A one-dimensional mixture of two Bose gases and one Fermi gas with contact repulsion

Spinless particles fill an infinite line, with ħ = 1, total density 1 and pair potentials λc δ(x − x′). We bound the ground-state energy per particle, E, at λ = 0.05, 0.1, 0.5 and 2.

Species | Density | Mass | c with A | c with B | c with C
A (boson) | 0.1 | 1 | 8 | 1 | 2
B (boson) | 0.7 | 5 | 1 | 4 | 3
C (fermion) | 0.2 | 1 | 2 | 3 | –

Bounds on E and e(γ) are rounded outwards (lower ones down, upper ones up). Gaps come from the printed numbers.

A Lieb–Liniger gas of density n, inverse mass μ and coupling g has the energy density μn³e(γ)/2, with γ = g/(μn). Here e rises from γ at weak coupling to π²/3, and is enclosed from its integral equation, at the unrounded γ. The lowest state of any symmetry is bosonic, so this is a lower bound for any set of species that share μ and g. Split H into such pieces, where the μ's of those that hold a species add to at most its 1/mass, and the g's of those that hold a pair to at most its λc. The pieces' energies add to a lower bound. Like fermions never meet, so their coupling counts as ∞.

λ | Piece | n | μ | g | γ | e(γ) ≥ | Energy
0.05 | ABC | 1 | 0.056 | 0.05 | 0.893 | 0.5855 | 0.01639
0.05 | AC | 0.3 | 0.031 | 0.05 | 5.38 | 1.828 | 0.00077
0.05 | BC | 0.9 | 0.1 | 0.1 | 1.11 | 0.6923 | 0.02523
0.05 | A | 0.1 | 0.913 | 0.3 | 3.29 | 1.424 | 0.00065
0.05 | B | 0.7 | 0.044 | 0.05 | 1.62 | 0.9115 | 0.00688
0.05 | C | 0.2 | 0.813 | ∞ | ∞ | 3.289 | 0.01070
So E ≥ 0.0606.
0.1 | ABC | 1 | 0.061 | 0.1 | 1.64 | 0.9177 | 0.02799
0.1 | AC | 0.3 | 0.063 | 0.1 | 5.29 | 1.815 | 0.00154
0.1 | BC | 0.9 | 0.1 | 0.2 | 2.22 | 1.124 | 0.04097
0.1 | A | 0.1 | 0.876 | 0.6 | 6.85 | 2.025 | 0.00089
0.1 | B | 0.7 | 0.039 | 0.1 | 3.66 | 1.512 | 0.01011
0.1 | C | 0.2 | 0.776 | ∞ | ∞ | 3.289 | 0.01021
So E ≥ 0.0917.
0.5 | ABC | 1 | 0.082 | 0.5 | 6.10 | 1.931 | 0.0792
0.5 | AC | 0.3 | 0.29 | 0.5 | 5.75 | 1.883 | 0.0074
0.5 | BC | 0.9 | 0.116 | 1 | 9.58 | 2.280 | 0.0964
0.5 | A | 0.1 | 0.628 | 3 | 47.8 | 3.031 | 0.0010
0.5 | B | 0.7 | 0.002 | 0.5 | 357 | 3.253 | 0.0011
0.5 | C | 0.2 | 0.512 | ∞ | ∞ | 3.289 | 0.0067
So E ≥ 0.191.
2 | ABC | 1 | 0.12 | 2 | 16.7 | 2.630 | 0.1578
2 | AC | 0.3 | 0.8 | 2 | 8.33 | 2.177 | 0.0235
2 | BC | 0.9 | 0.08 | 4 | 55.6 | 3.065 | 0.0894
2 | A | 0.1 | 0.08 | 12 | 1500 | 3.281 | 0.0001
So E ≥ 0.270. Unused coupling: BB 2.

From above, a group of species shares one Lieb–Liniger wavefunction, with μ averaged over its particles and g over its pairs. Groups that overlap are independent, and add the mean field λc n n′ for each two of their species. Separate domains divide the line; n is then the density inside one, and its energy is weighted by its share.

λ | Group | Domain (share) | n | μ | g | γ | e(γ) ≤ | Energy
0.05 | A | 1 (1) | 0.1 | 1 | 0.4 | 4.00 | 1.585 | 0.00079
0.05 | B | 1 (1) | 0.7 | 0.2 | 0.2 | 1.43 | 0.8329 | 0.02857
0.05 | C | 1 (1) | 0.2 | 1 | ∞ | ∞ | 3.290 | 0.01316
Mean field adds 0.02650, so E ≤ 0.0691.
0.1 | A | 1 (1) | 0.1 | 1 | 0.8 | 8.00 | 2.147 | 0.00107
0.1 | B | 1 (1) | 0.7 | 0.2 | 0.4 | 2.86 | 1.314 | 0.04507
0.1 | C | 1 (1) | 0.2 | 1 | ∞ | ∞ | 3.290 | 0.01316
Mean field adds 0.05300, so E ≤ 0.1123.
0.5 | A | 1 (0.64) | 5/32 | 1 | 4 | 25.6 | 2.834 | 0.0035
0.5 | B | 1 (0.64) | 35/32 | 0.2 | 2 | 9.14 | 2.247 | 0.1882
0.5 | C | 2 (0.36) | 5/9 | 1 | ∞ | ∞ | 3.290 | 0.1015
Mean field adds 0.0547, so E ≤ 0.348.
2 | A | 1 (0.14) | 5/7 | 1 | 16 | 22.4 | 2.777 | 0.0708
2 | B | 2 (0.57) | 70/57 | 0.2 | 8 | 32.6 | 2.922 | 0.3085
2 | C | 3 (0.29) | 20/29 | 1 | ∞ | ∞ | 3.290 | 0.1565
So E ≤ 0.536.

Method | λ = 0.05 | λ = 0.1 | λ = 0.5 | λ = 2
E ≥, pieces of one species (0.03 s per λ) | 0.0425 | 0.0592 | 0.101 | 0.120
E ≥, pieces of up to two species (0.06 s) | 0.0600 | 0.0904 | 0.182 | 0.242
E ≥, pieces of up to three species (0.08 s) | 0.0606 | 0.0917 | 0.191 | 0.270
E ≤, all independent | 0.0691 | 0.1123 | 0.367 | 1.181
E ≤, one group | 0.7238 | 0.7238 | 0.724 | 0.724
E ≤, all apart | 0.1547 | 0.2218 | 0.423 | 0.536
E ≤, best grouping | 0.0691 | 0.1123 | 0.348 | 0.536
best gap/upper bound | 12% | 18% | 45% | 50%